Kerr modes with pair hopping on an infinite stub chain

The a are boson annihilation operators, with no limit on the numbers n = a†a. H is the sum of h over all shifts of the site numbers by multiples of 3. Enclose the ground-state energy per cell, e₀, for
  (a) h = a₁†a₁ + a₂†a₂ + a₃†a₃ + 6a₁†²a₁² + 5a₂†²a₂² + 4a₃†²a₃² − (12a₁ + 6a₂ + 4a₃ + a₂†²a₁² + a₃†²a₁² + a₄†²a₃² + h.c.)
  (b) h = −2a₁†a₁ − 2a₂†a₂ − 8a₃†a₃ + 6a₁†²a₁² + 5a₂†²a₂² + 5a₃†²a₃² − (2a₁ + 12a₂ + 12a₃ + a₂†²a₁² + a₃†²a₁² + a₄†²a₃² + h.c.)
  (c) h = −8a₁†a₁ + 2a₂†a₂ + 2a₃†a₃ + 5a₁†²a₁² + 5a₂†²a₂² + 5a₃†²a₃² − (12a₁ + 8a₂ + 8a₃ + a₂†²a₁² + a₃†²a₁² + a₄†²a₃² + h.c.)
  (d) h = −2a₁†a₁ − 8a₂†a₂ − 8a₃†a₃ + 6a₁†²a₁² + 4a₂†²a₂² + 4a₃†²a₃² − (12a₁ + 12a₂ + 2a₃ + a₂†²a₁² + a₃†²a₁² + a₄†²a₃² + h.c.)

Bounds are rounded outwards (lower ones down, upper ones up). Percentages come from the rounded numbers as printed.

(a) With |A|² = A†A, put each term that changes the n's into a square:
  (1/10)|2a₁² − 5a₂²|² = (2/5)a₁†²a₁² + (5/2)a₂†²a₂² − (a₂†²a₁² + h.c.)
  (1/20)|4a₁² − 5a₃²|² = (4/5)a₁†²a₁² + (5/4)a₃†²a₃² − (a₃†²a₁² + h.c.)
  (1/20)|5a₃² − 4a₄²|² = (5/4)a₃†²a₃² + (4/5)a₄†²a₄² − (a₄†²a₃² + h.c.)
  |−4 + 3a₁|² = 16 + 9a₁†a₁ − (12a₁ + h.c.)
  6|−1 + a₂|² = 6 + 6a₂†a₂ − (6a₂ + h.c.)
  4|−1 + a₃|² = 4 + 4a₃†a₃ − (4a₃ + h.c.)
Since a†²a² = n(n − 1), what is left, up to shifts, is −26 and a function of each whole number n:
  4n₁(n₁ − 1) − 8n₁ ≥ −8, at n₁ = 1
  (5/2)n₂(n₂ − 1) − 5n₂ ≥ −5, at n₂ = 1
  (3/2)n₃(n₃ − 1) − 3n₃ ≥ −3, at n₃ = 1
The squares are nonnegative, so adding all this gives e₀ ≥ −42.

For an upper bound, take coherent states with α = (1.2, 1, 1) in every cell, which replace each a and a† by its α. Then ⟨h⟩ = 1.44 + 1 + 1 + 6·2.0736 + 5 + 4 − 24·1.2 − 12 − 8 − 2·1.44 − 2·1.44 − 2·1.44 = −32.5584.

Hence −42 ≤ e₀ ≤ −32.5584, a gap of 29% of the trial energy's depth below the vacuum (at 0).

(b) Take
  |a₁² − a₂²|² = a₁†²a₁² + a₂†²a₂² − (a₂†²a₁² + h.c.)
  (1/6)|3a₁² − 2a₃²|² = (3/2)a₁†²a₁² + (2/3)a₃†²a₃² − (a₃†²a₁² + h.c.)
  (1/2)|a₃² − 2a₄²|² = (1/2)a₃†²a₃² + 2a₄†²a₄² − (a₄†²a₃² + h.c.)
  (1/3)|−3 + 2a₁|² = 3 + (4/3)a₁†a₁ − (2a₁ + h.c.)
  2|−3 + 2a₂|² = 18 + 8a₂†a₂ − (12a₂ + h.c.)
  (4/5)|−5 + 3a₃|² = 20 + (36/5)a₃†a₃ − (12a₃ + h.c.)
What is left, up to shifts, is −41 and
  (3/2)n₁(n₁ − 1) − (10/3)n₁ ≥ −11/3, at n₁ = 2
  4n₂(n₂ − 1) − 10n₂ ≥ −12, at n₂ = 2
  (23/6)n₃(n₃ − 1) − (76/5)n₃ ≥ −341/15, at n₃ = 2
So e₀ ≥ −397/5 = −79.4.

For an upper bound, take coherent states with α = (1.2, 1.2, 1.4) in every cell. Then ⟨h⟩ = −2·1.44 − 2·1.44 − 8·1.96 + 6·2.0736 + 5·2.0736 + 5·3.8416 − 4·1.2 − 24·1.2 − 24·1.4 − 2·2.0736 − 2·2.8224 − 2·2.8224 = −62.0592.

Hence −79.4 ≤ e₀ ≤ −62.0592, a gap of 28% of the trial energy's depth below the vacuum (at 0).

(c) Take
  (1/3)|a₁² − 3a₂²|² = (1/3)a₁†²a₁² + 3a₂†²a₂² − (a₂†²a₁² + h.c.)
  (1/2)|a₁² − 2a₃²|² = (1/2)a₁†²a₁² + 2a₃†²a₃² − (a₃†²a₁² + h.c.)
  (1/2)|2a₃² − a₄²|² = 2a₃†²a₃² + (1/2)a₄†²a₄² − (a₄†²a₃² + h.c.)
  (4/5)|−5 + 3a₁|² = 20 + (36/5)a₁†a₁ − (12a₁ + h.c.)
  (2/3)|−4 + 3a₂|² = 32/3 + 6a₂†a₂ − (8a₂ + h.c.)
  (4/3)|−3 + 2a₃|² = 12 + (16/3)a₃†a₃ − (8a₃ + h.c.)
What is left, up to shifts, is −128/3 and
  (11/3)n₁(n₁ − 1) − (76/5)n₁ ≥ −118/5, at n₁ = 3
  2n₂(n₂ − 1) − 4n₂ ≥ −4, at n₂ = 1
  n₃(n₃ − 1) − (10/3)n₃ ≥ −14/3, at n₃ = 2
So e₀ ≥ −1124/15 ≥ −74.9334.

For an upper bound, take coherent states with α = (1.6, 1, 1.2) in every cell. Then ⟨h⟩ = −8·2.56 + 2 + 2·1.44 + 5·6.5536 + 5 + 5·2.0736 − 24·1.6 − 16 − 16·1.2 − 2·2.56 − 2·3.6864 − 2·3.6864 = −60.9296.

Hence −74.9334 ≤ e₀ ≤ −60.9296, a gap of 23% of the trial energy's depth below the vacuum (at 0).

(d) Take
  |a₁² − a₂²|² = a₁†²a₁² + a₂†²a₂² − (a₂†²a₁² + h.c.)
  (1/20)|5a₁² − 4a₃²|² = (5/4)a₁†²a₁² + (4/5)a₃†²a₃² − (a₃†²a₁² + h.c.)
  (1/20)|4a₃² − 5a₄²|² = (4/5)a₃†²a₃² + (5/4)a₄†²a₄² − (a₄†²a₃² + h.c.)
  2|−3 + 2a₁|² = 18 + 8a₁†a₁ − (12a₁ + h.c.)
  (4/5)|−5 + 3a₂|² = 20 + (36/5)a₂†a₂ − (12a₂ + h.c.)
  (1/3)|−3 + 2a₃|² = 3 + (4/3)a₃†a₃ − (2a₃ + h.c.)
What is left, up to shifts, is −41 and
  (5/2)n₁(n₁ − 1) − 10n₁ ≥ −15, at n₁ = 2
  3n₂(n₂ − 1) − (76/5)n₂ ≥ −138/5, at n₂ = 3
  (12/5)n₃(n₃ − 1) − (28/3)n₃ ≥ −208/15, at n₃ = 2
So e₀ ≥ −1462/15 ≥ −97.4667.

For an upper bound, take coherent states with α = (1.5, 1.5, 1.5) in every cell. Then ⟨h⟩ = −2·2.25 − 8·2.25 − 8·2.25 + 6·5.0625 + 4·5.0625 + 4·5.0625 − 24·1.5 − 24·1.5 − 4·1.5 − 2·5.0625 − 2·5.0625 − 2·5.0625 = −78.

Hence −97.4667 ≤ e₀ ≤ −78, a gap of 25% of the trial energy's depth below the vacuum (at 0).